14 strictly correlated electrons in a Gaussian cloud

In continuous three-dimensional space, 14 electrons have a density ρ ∝ exp(−r²). Pairs at distance d repel with w = 1/d. V is the least mean repulsion of any plan, a joint distribution of the 14 positions with density ρ.

Bounds on V and on integrals are rounded outwards (lower ones down, upper ones up), and percentages come from the printed numbers unless stated otherwise. The tangent's constant term is rounded down.

For a closed-form bound, project each position stereographically to a unit vector X in four dimensions, with r = 0.99 on the equator. Then 1/d = cc′/|X − X′| for c² = 1.98/(0.9801 + r²). By its tangent in |X − X′|² near 1.45², 1/|X − X′| is at least 0.7064 + 0.328 X·X′. The pair sums are squares of Σc and ΣcX less self-terms, and a mean square is at least the squared mean. With ∫ρc ≥ 13.48, ∫ρc² ≤ 13.58 and |∫ρcX| ≥ 0.58, this gives V ≥ ½[0.7064(13.48² − 13.58) + 0.328(0.58² − 13.58)] ≥ 57.2.

Upper bounds. The mean number N(r) within r is 1, 2, … at r = 0.477, 0.620, 0.729, 0.825, 0.915, 1.00, 1.09, 1.18, 1.27, 1.38, 1.50, 1.65, 1.87. Cut ρ into 2800 thin shells of equal weight, deal them into 200 equally likely configurations, optimize each one's angles and rotate it at random. Placing electrons at N(r) = t, 1 + t, 2 + t, … for 0 < t < 1 gives V ≤ 61.183, the zigzag t, 2 − t, 2 + t, 4 − t, 4 + t, … gives 61.101, and annealing the deal gives 61.076 (12 s).

Lower bounds. Suppose w ≥ g = u(r) + u(r′) + Σ_{l≤L} K_l(r, r′) P_l(cos θ) at all radii and mutual angles θ, where each kernel K_l is positive semidefinite. Summed over all pairs and self-pairs, its term is a sum of squared multipole moments, which average at least those of ρ (zero for l > 0). So V ≥ 13∫ρu + ½∬ρρK₀ − ½Σ∫ρK_l(r, r). A semidefinite program finds g in 20 radial splines, and interval arithmetic checks it everywhere, lowering it slightly where needed. Gaps to the best plan are relative to its repulsion:
L | unknowns | V ≥ | gap | time | g at r = r′ = 1.1
0 | 210 | 44.166 | 28% | 5 s | 0.455
1 | 420 | 57.434 | 6.0% | 10 s | 0.641 + 0.281 cos θ
2 | 630 | 59.988 | 1.8% | 12 s | 0.699 + 0.367 cos θ + 0.123 P₂
3 | 840 | 60.923 | 0.25% | 12 s | 0.739 + 0.441 cos θ + 0.207 P₂ + 0.072 P₃
4 | 1050 | 61.006 | 0.11% | 13 s | 0.752 + 0.466 cos θ + 0.243 P₂ + 0.098 P₃ + 0.024 P₄
6 | 1470 | 61.007 | 0.11% | 20 s | 0.752 + 0.467 cos θ + 0.243 P₂ + 0.099 P₃ + 0.024 P₄
Terms of g under 0.0005 in size are left out.

So 61.007 ≤ V ≤ 61.076. What follows is uncertified. In the best plan, multipole fluctuations account for 3% of the unrounded gap (l = 0), 8% (l = 1), 6% (l = 2), 5% (l = 3) and 11% (l = 4). The rest is any other l, w − g on the plan's pairs, and discretization.

The bound's derivative approximates the Kantorovich potential v = δV/δρ; a trap −v would balance the repulsion. The last three columns are averages over the best plan, for an electron at r and for the count within r:
r | N(r) | ρ | v − v(2.3) | r² × outward force | distance to nearest neighbour | count's variance
0.27 | 0.20 | 2.3 | 7.35 | 0.17 | 0.83 | 0.2
0.4 | 0.61 | 2.1 | 7.00 | 0.52 | 0.79 | 0.3
0.62 | 2.00 | 1.7 | 6.17 | 1.64 | 0.85 | 0.6
0.77 | 3.41 | 1.4 | 5.50 | 2.72 | 0.90 | 0.9
0.9 | 4.83 | 1.1 | 4.89 | 3.80 | 0.93 | 1.4
1 | 5.99 | 0.92 | 4.41 | 4.70 | 0.95 | 0.6
1.2 | 8.25 | 0.60 | 3.49 | 6.40 | 1.0 | 2.0
1.3 | 9.29 | 0.46 | 3.06 | 7.14 | 1.0 | 0.9
1.4 | 10.22 | 0.35 | 2.65 | 7.81 | 1.1 | 0.3
1.6 | 11.71 | 0.19 | 1.91 | 8.92 | 1.2 | 0.6
2 | 13.36 | 0.046 | 0.702 | 10.46 | 1.4 | 0.4
2.3 | 13.80 | 0.013 | 0 | 11.17 | 1.7 | 0.2

How closely the rounded series for g follow w at r = r′ = 1.1:
θ | w | L = 1 | L = 2 | L = 4 | L = 6
15° | 3.482 | 0.912 | 1.164 | 1.516 | 1.518
30° | 1.756 | 0.884 | 1.094 | 1.340 | 1.341
45° | 1.188 | 0.840 | 0.989 | 1.115 | 1.116
60° | 0.909 | 0.782 | 0.867 | 0.905 | 0.905
75° | 0.747 | 0.714 | 0.745 | 0.745 | 0.745
90° | 0.643 | 0.641 | 0.638 | 0.640 | 0.640
105° | 0.573 | 0.568 | 0.555 | 0.572 | 0.572
120° | 0.525 | 0.501 | 0.500 | 0.525 | 0.525
150° | 0.471 | 0.398 | 0.458 | 0.469 | 0.468
180° | 0.455 | 0.360 | 0.455 | 0.455 | 0.453

Each program's dual is a relaxed pair distribution. In any plan 14 + 2⟨Σ_{i<j} P_l(cos θ)⟩ is a mean square, but these distributions need to keep it nonnegative only for l ≤ L:
l | L = 1 | L = 2 | L = 4 | L = 6 | plan
1 | 0.3 | 0.02 | 0.1 | 0.1 | 0.1
2 | −73 | 1.6 | 0.5 | 0.6 | 0.7
3 | 33 | −65 | 4 | 4 | 4
4 | 74 | 80 | 2.4 | 2.3 | 3
5 | −8 | 3 | 11 | 14 | 17
6 | −29 | 52 | 48 | 49 | 35